Delsarte–Yudin and Cohn–Woo three-point bounds for 30 particles on the sphere S⁴ with the logarithmic repulsion −ln r

N = 30 classical particles lie on the unit sphere in ℝ⁵, and r is the chord between two. The energy E sums −ln r over all 435 pairs, and E₀ is its minimum.

Bounds are rounded outwards (lower ones down, upper ones up). The percentages that pairs and triples leave or close come from the printed bounds.

With t = x·y = 1 − r²/2, a pair has f(t) = −½ ln(2 − 2t). The zonal polynomials of S⁴ are P₁ = t, P₂ = (5t² − 1)/4, P₃ = (7t³ − 3t)/4, P₄ = (21t⁴ − 14t² + 1)/8, P₅ = (33t⁵ − 30t³ + 5t)/8, … By the addition theorem, each structure factor S_k = 1 + (1/15) Σ_pairs P_k(t) is a sum of squares. For h = Σ c_k P_k,
E = 450 c₀ − 15 h(1) + Σ_pairs (f − h) + 15 Σ_(k≥1) c_k S_k,
so E₀ ≥ 450 c₀ − 15 h(1) if h ≤ f and c₁, c₂, … ≥ 0.

Where should h touch f? The uniform moments are ⟨t^j⟩ = 0, 1/5, 0, 3/35, 0, … If S₁ to S_m vanished, a particle's 29 partners would have Σ t^j = 30⟨t^j⟩ − 1 = −1, 5, −1, 11/7, −1, … up to j = m. Rule m, the Gauss or Radau quadrature for these sums, puts w partners at each root t of a polynomial. As f's derivatives are nonnegative, its Hermite interpolant there is an h ≤ f. Each has c_k ≥ 0, and proves E₀ ≥ 15 Σ w f. The last column is the rule's own 1 + Σ w P_(m+1)(t), which no real configuration can make negative. All entries are calculated from the unrounded t and w.
m | polynomial | t (w) | f(t) | lower bound | S_(m+1)
1 | 29t + 1 | −1/29 (29) | −0.3635 | −158.2 | −6.2
2 | (t + 1)(7t − 1) | −1 (4.5), 1/7 (24.5) | −0.6931, −0.2695 | −145.83 | −6.0
3 | 6t² + t − 1 | −1/2 (12.8), 1/3 (16.2) | −0.5493, −0.1438 | −140.421 | −1.5
4 | (t + 1)(7t² − 1) | −1 (1), −0.378 (14), 0.378 (14) | −0.6931, −0.5069, −0.1092 | −139.773 | 0
The rule for m = 5 is the same. Rule 4 has S₆ = 4.4, S₇ = 0, S₈ = 0.51, S₉ = 0, S₁₀ = 2.3, and nothing negative up to k = 18, so by duality those degrees add nothing.

For an explicit h of degree 4, round the nodes to −1, −0.4, −0.4, 0.4, 0.4 (doubled where h is tangent). Calculated unrounded and shown to 5 decimals, f's divided differences are
order 0: −0.69315, −0.51481, −0.51481, −0.09116, −0.09116
order 1: 0.29723, 0.35714, 0.52956, 0.83333
order 2: 0.09986, 0.21552, 0.37972
order 3: 0.08262, 0.20524
order 4: 0.08759
h = −0.69315 + 0.29723(t + 1) + 0.09986(t + 1)(t + 0.4) + 0.08262(t + 1)(t + 0.4)² + 0.08759(t + 1)(t + 0.4)²(t − 0.4)
= −0.34836 + 0.49672t + 0.26959t² + 0.20524t³ + 0.08759t⁴
= −0.28694 + 0.58468 P₁ + 0.26239 P₂ + 0.11728 P₃ + 0.03337 P₄.
Here f − h = (t + 1)(t + 0.4)²(t − 0.4)² f⁽⁵⁾(ξ)/120 ≥ 0, h(1) = 0.71078 and E₀ ≥ −139.79.

Could real particles follow rule 4? Call its shells A, B, C. The polynomials ℓ_a = Σ ℓ_ak P_k that are 1 on shell a and 0 on the others are 0.0667 + 0.9333 P₂, 0.3785 − 1.3229 P₁ − 1.7014 P₂, 0.5549 + 1.3229 P₁ + 0.768 P₂. Sums of their products would be uniform averages, so a pair in shell c, at t, would carry 30 Σ ℓ_ak ℓ_bk P_k(t)/n_k − ℓ_a(1)δ_bc − ℓ_b(1)δ_ac triangles with the other sides a and b, where n_k = 1, 5, 14 counts harmonics. The table uses the unrounded t and ℓ, and takes each triangle on one of its sides.
ab on c | Gram determinant | count
AA on A | −4 | 0
AB on A | −1.899 | 0
AC on A | −0.387 | 0
BB on A | −0.571 | 0
BC on A | 0 | 14
CC on A | −0.571 | 0
BB on B | 0.463 | 5.177
BC on B | 0.679 | 7.823
CC on B | 0.463 | 5.177
CC on C | 0.679 | 7.823
The counts aren't all integers.

For three distinct particles x, y, z let u = x·y, v = x·z, p = y·z − uv and q = (1 − u²)(1 − v²). The zonal polynomials of the azimuths about x become Q₀ = 1, Q₁ = p, Q₂ = (4p² − q)/3, Q₃ = 2p³ − pq, Q₄ = (16p⁴ − 12p²q + q²)/5, Q₅ = (16p⁵ − 16p³q + 3pq²)/3, … Averaged over triples, M_k[i, j] = 28⟨u^i v^j Q_k⟩ + ⟨u^(i+j) (1 − u²)^k⟩ is positive semidefinite, by the same addition theorem, and the Gram determinant requires q ≥ p². A semidefinite program adds this up to total degree D, and interval arithmetic verifies its bound.
D | moments | nearest shells t (w) with w > 0.06, uncertified | lower bound | seconds
8 | 40 | −1 (1), −0.38 (14), 0.38 (14) | no gain | 0.2
10 | 66 | −1 (1), −0.38 (14), 0.38 (14) | no gain | 1.3
12 | 101 | −1 (1), −0.38 (14), 0.38 (14) | no gain | 2.8
14 | 146 | −1 (1), −0.38 (14), 0.38 (14) | no gain | 8.4

The best of 1000 numerical descents has, numerically, 2 kinds of site (24 + 6). Its pairs lie at t = −1 (×15), −0.417 (×72), −0.408 (×72), −0.333 (×36), −0.250 (×24), 0 (×12), 0.250 (×24), 0.333 (×36), 0.408 (×72), 0.417 (×72), where f = −0.6931, −0.5207, −0.5178, −0.4903, −0.4583, −0.3466, −0.2024, −0.1441, −0.08413, −0.07712 (at the unrounded t). Its verified energy gives −139.773 ≤ E₀ ≤ −139.635. Random positions average −120.27, so the correlation energy (the amount that the upper bound saves) is 19.37. Pairs alone leave 0.71% of the correlation energy. Triples close 0% of that at D = 8, 0% at D = 10, 0% at D = 12 and 0% at D = 14, leaving 0.71%.